Forces and potentials from energy bounds for ¹A₁, ³B₂ and ¹B₂ in two electrons on charges 3/2, 3/2, 3/2 and 1 (60° rhombus, R = 1.5 bohr)

Two electrons move in the continuum around fixed point charges: X(1), X(2), X(3) and X(4) go round a rhombus of side R, whose angle at X(1) is 60°, where R = 1.5. In atomic units Ĥ = h₁ + h₂ + 1/r₁₂, with h = −∇²/2 − (3/2)/r_X(1) − (3/2)/r_X(2) − (3/2)/r_X(3) − 1/r_X(4). Energies omit the Coulomb energy among the centres, 3·(3/2)/1.5 + 2·(9/4)/1.5 + (9/4)/2.598 ≈ 6.866. The point group is C2v, with X(1) at (0, 1.30, −0.07), X(2) at (0, 0, 0.68), X(3) at (0, −1.30, −0.07) and X(4) at (0, 0, −0.82). In each of the sectors ¹A₁ (totally symmetric), ³B₂ (transforming like y) and ¹B₂, the levels are E₀ ≤ E₁ ≤ …, with each multiplet counted once. What does an enclosure of E₀ prove about the exact state?

Bounds are rounded outwards (lower ones and ρ down, upper ones up), and the factor 2λ + 2c − s is rounded up. Relative widths come from the printed numbers.

Certified lower bounds on the levels of h include −4.071 (1a₁), −3.201 (1b₂), −2.809 (2a₁) and −1.637 (2b₂). Their sums bound the levels of Ĥ, as the repulsion is positive. Bazley's projection, 1/r₁₂ ≥ (Q r₁₂ Q)⁻¹ with Q spanned by the pairs of 36 orbitals, restores part of it:

sector | some low configurations without repulsion | Bazley's E₀ ≥ | Bazley's E₁ ≥
¹A₁ | (1a₁)² −8.142, 1a₁ 2a₁ −6.880, (1b₂)² −6.402 | −7.336 | −6.081
³B₂ | 1a₁ 1b₂ −7.272, 1b₂ 2a₁ −6.010, 1a₁ 2b₂ −5.708 | −6.735 | −5.467
¹B₂ | 1a₁ 1b₂ −7.272, 1b₂ 2a₁ −6.010, 1a₁ 2b₂ −5.708 | −6.475 | −5.437

A normalized ψ of K correlated Gaussians has λ = ⟨Ĥ⟩ and r = (Ĥ − λ)ψ. Even with half its kinetic energy, h is certified to stay above −5.3. So with T the electrons' kinetic energy and any s > 0, Ĥ + c ≥ (T + s)/2 for c = 10.6 + s/2. Given ρ ≤ E₁ and μ ≥ ⟨r|(Ĥ + c)⁻¹|r⟩, the weighted Temple inequality bounds λ − E₀ by ε = μ(ρ + c)/(ρ − λ). Where Bazley's bound on E₀ is closer, ε is the distance to that. The part χ of ψ orthogonal to the exact state lies above ρ and has ⟨χ|Ĥ − E₀|χ⟩ ≤ ε, so ‖χ‖² ≤ b = ε/(ρ − λ) and ⟨χ|T|χ⟩ ≤ τ = 2ε + (2λ + 2c − s)b. By hydrogen's inequality ⟨χ|1/r|χ⟩ ≤ ‖χ‖‖∇χ‖, its 1/r₁₂ is at most √(bτ), and its Σ1/r over both electrons twice that. For an operator A ≥ 0, √⟨A⟩ obeys the triangle inequality, so the exact mean lies between the two values (√⟨ψ|A|ψ⟩ ± √⟨χ|A|χ⟩)², once the larger is divided by 1 − b. Each step is rounded outwards, with μ covering the rounding of λ, and each ± has one more unit in its last digit for the rounding of the root before it.

¹A₁ has ρ = −6.081, s = 2 and c = 11.6. Some smaller bases give:

K | λ | μ | ε | b | τ | √(T in ψ) ± √τ | exact T
32 | −7.2965 | 0.00377 | 0.0172 | 0.0142 | 0.129 | 1.509 ± 0.361 | [1.3, 3.6]
64 | −7.29784 | 0.000550 | 0.00250 | 0.00206 | 0.0187 | 1.509 ± 0.138 | [1.87, 2.72]
128 | −7.298032 | 6.41×10⁻⁵ | 0.000291 | 0.000240 | 0.00217 | 1.5094 ± 0.0467 | [2.13, 2.43]

At K = 256 (96 s), λ = −7.2980532 and μ = 9.29×10⁻⁶. Rounding up, ε = 0.0000422, b = 0.0000422/1.2170532 = 3.47×10⁻⁵, τ = 2·0.0000422 + 6.61·3.47×10⁻⁵ = 0.000314 and √(bτ) = 0.000105.

A | mean in ψ | its root ± √(bound in χ) | exact mean | relative width
T | 2.27819 | 1.5094 ± 0.0179 | [2.22, 2.34] | 5.3%
1/r₁₂ | 0.76114 | 0.8724 ± 0.0104 | [0.743, 0.780] | 4.9%
Σ1/r_X(1) | 1.68275 | 1.2972 ± 0.0146 | [1.645, 1.721] | 4.5%
Σ1/r_X(2) | 2.32943 | 1.5262 ± 0.0146 | [2.284, 2.375] | 3.9%
Σ1/r_X(4) | 1.79499 | 1.3398 ± 0.0146 | [1.756, 1.835] | 4.4%

³B₂ has ρ = −5.467, s = 2 and c = 11.6. Some smaller bases give:

K | λ | μ | ε | b | τ | √(T in ψ) ± √τ | exact T
32 | −6.72214 | 0.00204 | 0.00997 | 0.00795 | 0.0817 | 1.704 ± 0.287 | [2.0, 4.0]
64 | −6.72284 | 0.000272 | 0.00133 | 0.00106 | 0.0109 | 1.704 ± 0.106 | [2.55, 3.28]
128 | −6.722930 | 3.82×10⁻⁵ | 0.000187 | 0.000149 | 0.00154 | 1.7042 ± 0.0394 | [2.77, 3.05]

At K = 256 (110 s), λ = −6.7229434 and μ = 4.69×10⁻⁶. Rounding up, ε = 0.0000230, b = 0.0000230/1.2559434 = 1.84×10⁻⁵, τ = 2·0.0000230 + 7.76·1.84×10⁻⁵ = 0.000189 and √(bτ) = 5.90×10⁻⁵.

A | mean in ψ | its root ± √(bound in χ) | exact mean | relative width
T | 2.90430 | 1.7042 ± 0.0139 | [2.857, 2.952] | 3.3%
1/r₁₂ | 0.524977 | 0.72455 ± 0.00770 | [0.513, 0.537] | 4.6%
Σ1/r_X(1) | 1.92458 | 1.3873 ± 0.0110 | [1.894, 1.956] | 3.2%
Σ1/r_X(2) | 1.88290 | 1.3722 ± 0.0110 | [1.852, 1.914] | 3.3%
Σ1/r_X(4) | 1.55415 | 1.2467 ± 0.0110 | [1.526, 1.582] | 3.6%

¹B₂ has ρ = −5.437, s = 2 and c = 11.6. Some smaller bases give:

K | λ | μ | ε | b | τ | √(T in ψ) ± √τ | exact T
32 | −6.4289 | 0.00312 | 0.0194 | 0.0196 | 0.203 | 1.687 ± 0.452 | [1.5, 4.7]
64 | −6.43009 | 0.000451 | 0.00280 | 0.00282 | 0.0292 | 1.688 ± 0.172 | [2.2, 3.5]
128 | −6.430254 | 5.69×10⁻⁵ | 0.000354 | 0.000357 | 0.00369 | 1.6878 ± 0.0609 | [2.64, 3.06]

At K = 256 (100 s), λ = −6.4302730 and μ = 8.60×10⁻⁶. Rounding up, ε = 0.0000534, b = 0.0000534/0.9932730 = 5.38×10⁻⁵, τ = 2·0.0000534 + 8.34·5.38×10⁻⁵ = 0.000556 and √(bτ) = 0.000173.

A | mean in ψ | its root ± √(bound in χ) | exact mean | relative width
T | 2.84877 | 1.6878 ± 0.0237 | [2.76, 2.93] | 6.0%
1/r₁₂ | 0.75911 | 0.8713 ± 0.0133 | [0.736, 0.783] | 6.2%
Σ1/r_X(1) | 1.80268 | 1.3426 ± 0.0188 | [1.75, 1.86] | 6.1%
Σ1/r_X(2) | 2.04376 | 1.4296 ± 0.0188 | [1.99, 2.10] | 5.4%
Σ1/r_X(4) | 1.56449 | 1.2508 ± 0.0188 | [1.517, 1.612] | 6.1%

The total energy E is E₀ ∈ [λ − ε, λ] plus the centres' own [6.8660, 6.8661]. The virial theorem gives the force on a uniform stretch, −R dE/dR = E + ⟨T⟩:

state | E | E + ⟨T⟩ | dE/dR | the frame tends to
¹A₁ | [−0.4321, −0.4319] | [1.7879, 1.9081] | [−1.273, −1.191] | expand
³B₂ | [0.1430, 0.1432] | [3.0000, 3.0952] | [−2.064, −2.000] | expand
¹B₂ | [0.4356, 0.4359] | [3.1956, 3.3659] | [−2.25, −2.13] | expand

The exact means are ordered (with overlapping ones in braces) as follows.
T: ¹A₁ < {¹B₂, ³B₂}
1/r₁₂: ³B₂ < {¹B₂, ¹A₁}
Σ1/r_X(1): ¹A₁ < ¹B₂ < ³B₂
Σ1/r_X(2): ³B₂ < ¹B₂ < ¹A₁
Σ1/r_X(4): {¹B₂, ³B₂} < ¹A₁